Closed-form bounds for a C₂₀H₁₆ hydrocarbon with three hexagons in the Hubbard model

The molecule is C₂₀H₁₆, with the SMILES C=Cc1cccc2ccc(C=Cc3ccccc3)cc12. Its 20 carbons, numbered in that order, have one π orbital each, and the 22 bonds are 1–2–…–18, 19–20, 3–20, 7–20, 10–19 and 13–18. The Hamiltonian is H = −t Σ hᵢⱼ + U Σ nᵢ↑nᵢ↓, where hᵢⱼ = Σσ (c†ᵢσ cⱼσ + h.c.) hops along a bond. Here t = 1 and U = 1, so energies are in units of t.

We bracket E₀, the lowest energy of this finite lattice model with 20 π electrons, from the bond graph and its spectrum. Working figures are rounded, while bounds come from interval arithmetic.

Bounds are rounded outwards (lower ones down, upper ones up), and working figures to the nearest. Gaps and percentages come from the printed bounds.

The graph is bipartite, with the 10 atoms 1, 3, 5, 7, 9, 11, 13, 15, 17 and 19 on one sublattice and 10 on the other, so by Lieb's theorem the ground state has spin 0. Its adjacency matrix A has no zero eigenvalues, and the eigenvalues are ±x, where y = x² solves y¹⁰ − 22y⁹ + 202y⁸ − … + 36 = 0. So x = 2.3985, 2.1540, 1.8686, 1.5657, 1.3667, 1.1059, 1 (twice), 0.6338 and 0.4144. Dropping the repulsion gives E₀ ≥ −2Σx ≥ −27.016.

Langer and Mattis's bound splits H − 5 by spin, into two copies of Tσ + 0.25Σsᵢ(nᵢσ − ½), where Tσ is one spin's hopping and sᵢ = 2nᵢ,−σ − 1 = ±1 is conserved. With s the diagonal matrix of those signs, each is at least −½tr√(A² + 0.0625 − 0.25(As + sA)). Changing sign on one sublattice reverses only the last term, so by concavity it can be dropped:
E₀ ≥ 5 − tr√(A² + 0.0625) ≈ 5 − 2(2.4115 + 2.1685 + 1.8852 + 1.5855 + 1.3894 + 1.1338 + 2×1.0308 + 0.6813 + 0.4840) = −22.6016, and the certified bound is E₀ ≥ −22.602.

Counting closed walks avoids the eigenvalues. From tr A² = 44, Jensen's inequality gives E₀ ≥ 5 − 20√(11/5 + 0.0625) ≥ −25.084. The graph has 22 bonds, 29 two-bond paths, 38 three-bond paths, five three-armed stars and three 6-cycles, so tr A⁴ = 2×22 + 4×29 = 160 and tr A⁶ = 2×22 + 12×29 + 6×38 + 12×5 + 12×3 = 716. The Gauss rule with these moments of y = x² has nodes at the roots of 79y² − 455y + 369, 0.9766 and 4.7829, with weights 13.5717 and 6.4283. It can only overestimate √(y + 0.0625), whose fourth derivative is negative, so E₀ ≥ −22.985, which recovers 85% of the 2.482 that Jensen lost.

From above, the free determinant has double occupancy 1/4 on each atom, so E₀ ≤ 5 − 2Σx ≤ −22.015.

The free determinant Φ can also be mixed with Σ(nᵢ↑ − ½)(nᵢ↓ − ½)Φ. Φ's bond orders pᵢⱼ = (sign A)ᵢⱼ are 0.897 (1–2), 0.427 (2–3), 0.655 (3–4), 0.500 (3–20), 0.623 (4–5), 0.707 (5–6), 0.559 (6–7), 0.544 (7–8), 0.516 (7–20), 0.741 (8–9), 0.545 (9–10), 0.438 (10–11), 0.645 (10–19), 0.815 (11–12), 0.433 (12–13), 0.601 (13–14), 0.681 (14–15), 0.656 (15–16) and 0.586 (19–20) up to symmetry. Before rounding, they have Σp⁴ = 3.930 over all pairs and Σp³ = 5.651 over bonds. By Wick's theorem the new state has norm² v = (20 + 2×3.930)/16 = 1.741, and lies (27.015 + 2×5.651)/(4v) = 5.502 above Φ. This two-state mixture has about −22.015 + 2.751 − √(2.751² + v), and gives E₀ ≤ −22.315.

With the two-state mixture, −22.602 ≤ E₀ ≤ −22.315, a gap of 1.3% of that state's binding energy from separate atoms. Redoing the closed-form constructions at other U gives:

U | E₀ ≥ | ≤ free determinant | ≤ two-state mixture | gap to the best of these
0.25 | −25.803 | −25.765 | −25.784 | 0.074%
0.5 | −24.666 | −24.515 | −24.593 | 0.30%
2 | −19.202 | −17.015 | −18.076 | 6.2%
3 | −16.555 | −12.015 | −14.085 | 18%
4 | −14.460 | −7.015 | −10.216 | 42%